A strict-correlation bound on the ground state of four electrons hopping on 8 sites of a square lattice

A finite lattice model has four spin-½ electrons, at most two per site. The sites are A (0,0), B (1,0), C (0,1), D (1,1), E (2,1), F (0,2), G (1,2), H (2,2):

  A B
  C D E
  F G H

The Coulomb pair energy 60/r is rounded to w = 60, 42, 30, 27, 21 at squared distances r² = 1, 2, 4, 5, 8. A pair on one site has w = 90. An attraction −w to each of A, B and F (−90 on the site itself) gives the rounded site energies v = A −180, B −177, C −162, D −144, E −96, F −147, G −117, H −78. With n_i counting the particles on site i, the Hamiltonian is Ĥ = T + Σ v_i n_i + W, where W is the total repulsion and T hops with amplitude −t = −15 along the bonds AB, AC, BD, CD, CF, DE, DG, EH, FG, GH. E₀ is its lowest eigenvalue.

Bounds are rounded outwards (lower ones down, upper ones up). Gaps come from the printed numbers.

The pair energies are
   A  B  C  D  E  F  G  H
A 90 60 60 42 27 30 27 21
B    90 42 60 42 27 30 27
C       90 60 30 60 42 27
D          90 60 42 60 42
E             90 27 42 60
F                90 60 30
G                   90 60
H                      90

Upper bounds. Without hopping, a best configuration (list of occupied sites) is AABF, with repulsion 90 + 60 + 30 + 60 + 30 + 27 = 297 and site energy −684, so E₀ ≤ −387. A trial vector from diagonalizing 784 states of least |S_z| gives E₀ ≤ −464.74, with ⟨n⟩ = A 0.98, B 0.92, C 0.32, D 0.24, E 0.10, F 0.91, G 0.40, H 0.13. Gaps are relative to the 77.74 that hopping gains.

Lower bounds. For any potential u, Ĥ = (T + Σ (v_i + u_i) n_i) + (W − Σ u_i n_i). The first part describes free fermions, and is at least the sum of its lowest filled levels, which are rounded down here. The second is classical, and is at least its minimum over the 266 configurations.
1. Take u = 0. The filled levels sum to −2·201.97 − 2·174.49 = −752.92. The classical minimum is 195, at ABFH (tied with AEFH). So E₀ ≥ −557.92 (gap 120%).
2. Take u = −v, which leaves bare hopping. The filled levels sum to −2·40.15 − 2·21.22 = −122.74. The classical minimum is 297 − 684 = −387, at AABF (tied with ABBF, ABCF, ABDF, ABEF, ABFF, ABFG and ABFH). So E₀ ≥ −509.74 (gap 58%).
3. Take the mean field of the trial occupations, Σ_{j≠i} w_ij ⟨n_j⟩ + 45⟨n_i⟩, rounded and shifted: u = (45, 45, 77, 73, 16, 28, 40, 0). The filled levels sum to −2·153.05 − 2·129.61 = −565.32. The classical minimum is 288 − 239 = 49, at BCCG. So E₀ ≥ −516.32 (gap 66%).
4. Maximize over u, which is Kohn–Sham theory with the strictly correlated functional, and round: u = (62, 57, 77, 66, 17, 50, 39, 0). The filled levels sum to −2·140.43 − 2·116.17 = −513.20. The classical minimum is 261 − 235 = 26, at ABCG (tied with ABDF, ABFG and ABFH). So E₀ ≥ −487.20 (gap 29%).

Before u is rounded, mixtures of the free ground states and of the classical minima share one density, A 0.89, B 1.00, C 0.36, D 0.30, E 0.11, F 0.75, G 0.44, H 0.15 (uncertified). The determinant of the filled levels is itself a trial state, with energy at most −454.3. The gap of 22.46 has two sources: the trial vector lies 6.82 above step 4's sum of levels and 15.64 above its classical minimum. Eight of the vector's likeliest configurations are
configuration | repulsion W | Σu | W − Σu above its minimum | probability
ABFG | 60 + 30 + 27 + 27 + 30 + 60 = 234 | 208 | 0 | 0.150
ABDF | 60 + 42 + 30 + 60 + 27 + 42 = 261 | 235 | 0 | 0.099
ABCF | 60 + 60 + 30 + 42 + 27 + 60 = 279 | 246 | 7 | 0.081
ABFF | 60 + 30 + 30 + 27 + 27 + 90 = 264 | 219 | 19 | 0.075
ABFH | 60 + 30 + 21 + 27 + 27 + 30 = 195 | 169 | 0 | 0.056
ABCG | 60 + 60 + 27 + 42 + 30 + 42 = 261 | 235 | 0 | 0.055
ABEF | 60 + 27 + 30 + 42 + 27 + 27 = 213 | 186 | 1 | 0.045
AAFG | 90 + 30 + 27 + 30 + 27 + 60 = 264 | 213 | 25 | 0.033

Changing the hopping, with u optimized anew and each gap relative to that hopping's gain:
t | E₀ ≥, with u = 0 | E₀ ≥, best u | E₀ ≤ | gap
1 | −519.2 | −393.41 | −390.05 | 110%
3 | −520.6 | −406.22 | −397.57 | 82%
10 | −536.1 | −451.92 | −433.74 | 39%
15 | −558.0 | −487.20 | −464.74 | 29%
30 | −652.8 | −596.85 | −568.52 | 16%
100 | −1189.2 | −1147.18 | −1111.94 | 4.9%